24 free fermions in a polyomino of 15 squares

· A B · C
D E F G H
I J K L M
N O · · ·

A to O are unit squares. Spinless fermions fill the lowest 24 levels λₙ of the continuum −∇² in their union, which has hard walls. Bound each level and the total energy. Which level is sin πx sin πy?

Bounds are rounded outwards (lower ones down, upper ones up). Gaps and percentages come from the printed bounds.

With area 15, the Li–Yau bound on the sum is 2π×24²/15 ≥ 241.2. Cutting the region into rectangles, and freeing each side that isn't entirely wall, lowers every level. A rectangle's levels are π² times the sum of (half-waves/length)² along x and y:

piece | size | hard on | levels/π²
AB | 2×1 | left, right, top | (1/2)² + (1/2)² = 1/2; 1 + (1/2)² = 5/4; too high: (1/2)² + (3/2)² = 5/2
C | 1×1 | left, right, top | 1 + (1/2)² = 5/4; too high: 1 + (3/2)² = 13/4
DEIJNO | 2×3 | left, bottom | (1/4)² + (1/6)² = 13/144; (1/4)² + (1/2)² = 5/16; (3/4)² + (1/6)² = 85/144; (1/4)² + (5/6)² = 109/144; (3/4)² + (1/2)² = 13/16; (3/4)² + (5/6)² = 181/144; (1/4)² + (7/6)² = 205/144; (5/4)² + (1/6)² = 229/144; (5/4)² + (1/2)² = 29/16; (3/4)² + (7/6)² = 277/144; (5/4)² + (5/6)² = 325/144; too high: (1/4)² + (3/2)² = 37/16
FGHKLM | 3×2 | right, bottom | (1/6)² + (1/4)² = 13/144; (1/2)² + (1/4)² = 5/16; (1/6)² + (3/4)² = 85/144; (5/6)² + (1/4)² = 109/144; (1/2)² + (3/4)² = 13/16; (5/6)² + (3/4)² = 181/144; (7/6)² + (1/4)² = 205/144; (1/6)² + (5/4)² = 229/144; (1/2)² + (5/4)² = 29/16; (7/6)² + (3/4)² = 277/144; (5/6)² + (5/4)² = 325/144; too high: (3/2)² + (1/4)² = 37/16

Hard partitions raise every level:

piece | size | levels/π²
AB, NO | 2×1 | (1/2)² + 1 = 5/4; 1 + 1 = 2; too high: (3/2)² + 1 = 13/4
C | 1×1 | 1 + 1 = 2; too high: 1 + 2² = 5
DEFGHIJKLM | 5×2 | (1/5)² + (1/2)² = 29/100; (2/5)² + (1/2)² = 41/100; (3/5)² + (1/2)² = 61/100; (4/5)² + (1/2)² = 89/100; (1/5)² + 1 = 26/25; (2/5)² + 1 = 29/25; 1 + (1/2)² = 5/4; (3/5)² + 1 = 34/25; (4/5)² + 1 = 41/25; (6/5)² + (1/2)² = 169/100; 1 + 1 = 2; (7/5)² + (1/2)² = 221/100; (1/5)² + (3/2)² = 229/100; (2/5)² + (3/2)² = 241/100; (6/5)² + 1 = 61/25; (3/5)² + (3/2)² = 261/100; (8/5)² + (1/2)² = 281/100; (4/5)² + (3/2)² = 289/100; (7/5)² + 1 = 74/25; too high: 1 + (3/2)² = 13/4

Crouzeix–Raviart levels μₙ on triangles of diameter at most h give 1/λₙ ≤ 1/μₙ + (0.1893h)² (Liu). This proves λ₂₈ ≥ 29.3, which lets the Lehmann–Goerisch method turn 27 piecewise polynomial Ritz functions into lower bounds. Level by level, there are four lower bounds and two upper ones:

n | ≥ cut | ≥ enclosing 5×4 box | ≥ Liu | ≥ Lehmann | ≤ Ritz | ≤ partitioned
1 | 0.89 | 1.01 | 1.97 | 1.98566 | 1.98567 | 2.87
2 | 0.89 | 2.19 | 3.40 | 3.41379 | 3.41381 | 4.05
3 | 3.08 | 2.86 | 4.40 | 4.41961 | 4.41962 | 6.03
4 | 3.08 | 4.04 | 6.03 | 6.05858 | 6.05860 | 8.79
5 | 4.93 | 4.16 | 6.83 | 6.86036 | 6.86037 | 10.27
6 | 5.82 | 5.94 | 8.20 | 8.25152 | 8.25154 | 11.45
7 | 5.82 | 6.02 | 9.72 | 9.79874 | 9.79877 | 12.34
8 | 7.47 | 6.93 | 10.96 | 11.02851 | 11.02853 | 12.34
9 | 7.47 | 7.13 | 11.23 | 11.30287 | 11.30289 | 12.34
10 | 8.01 | 8.78 | 11.48 | 11.55211 | 11.55213 | 13.43
11 | 8.01 | 9.10 | 13.01 | 13.08850 | 13.08852 | 16.19
12 | 12.33 | 10.26 | 14.22 | 14.30595 | 14.30597 | 16.68
13 | 12.33 | 10.48 | 15.07 | 15.16252 | 15.16254 | 19.74
14 | 12.40 | 11.44 | 16.30 | 16.42742 | 16.42745 | 19.74
15 | 12.40 | 11.86 | 16.81 | 16.91966 | 16.91968 | 19.74
16 | 14.05 | 12.33 | 18.19 | 18.38791 | 18.38798 | 19.74
17 | 14.05 | 13.42 | 19.60 | 19.73920 | 19.73921 | 21.82
18 | 15.69 | 14.82 | 20.63 | 20.83583 | 20.83590 | 22.61
19 | 15.69 | 15.42 | 21.12 | 21.33601 | 21.33607 | 23.79
20 | 17.88 | 15.81 | 21.61 | 21.83039 | 21.83051 | 24.09
21 | 17.88 | 16.18 | 22.82 | 23.07699 | 23.07714 | 25.76
22 | 18.98 | 16.67 | 24.30 | 24.55754 | 24.55791 | 27.74
23 | 18.98 | 17.00 | 25.11 | 25.42064 | 25.42105 | 28.53
24 | 22.27 | 18.97 | 26.05 | 26.34386 | 26.34458 | 29.22

Below, bracketing sums the cut and partitioned columns, and the finer Liu row and the last row sum theirs. The other rows are separate runs. Rows with a polynomial degree use Lehmann–Goerisch and Ritz, on meshes that are plain or graded towards the re-entrant corners. Liu's totals are compared with the last upper bound.

method | size | total ≥ | total ≤ | gap/upper | time
bracketing | 4 and 4 pieces | 260 | 410 | 37% | –
Liu, h = 0.35 | 680 edges | 313.0 | – | 11% | 80 ms
Liu, h = 0.088 | 11360 edges | 349.0 | – | 0.88% | 2.1 s
degree 2 | 201 functions | no bound, as Ritz value 27 is 30.35 | 365.2 | – | 20 ms
degree 3 | 481 functions | 347.3 | 352.9 | 1.6% | 70 ms
degree 3, graded | 889 functions | 350.1 | 352.5 | 0.68% | 0.1 s
degree 5, graded | 3721 functions | 352.1041 | 352.1065 | 0.00068% | 0.6 s

The function sin πx sin πy vanishes on every grid line, so 2π² = 19.739… is an exact level. Only the enclosure of λ₁₇ contains it, so it is that level, and simple. It has 15 nodal domains, where Courant's theorem allows 17.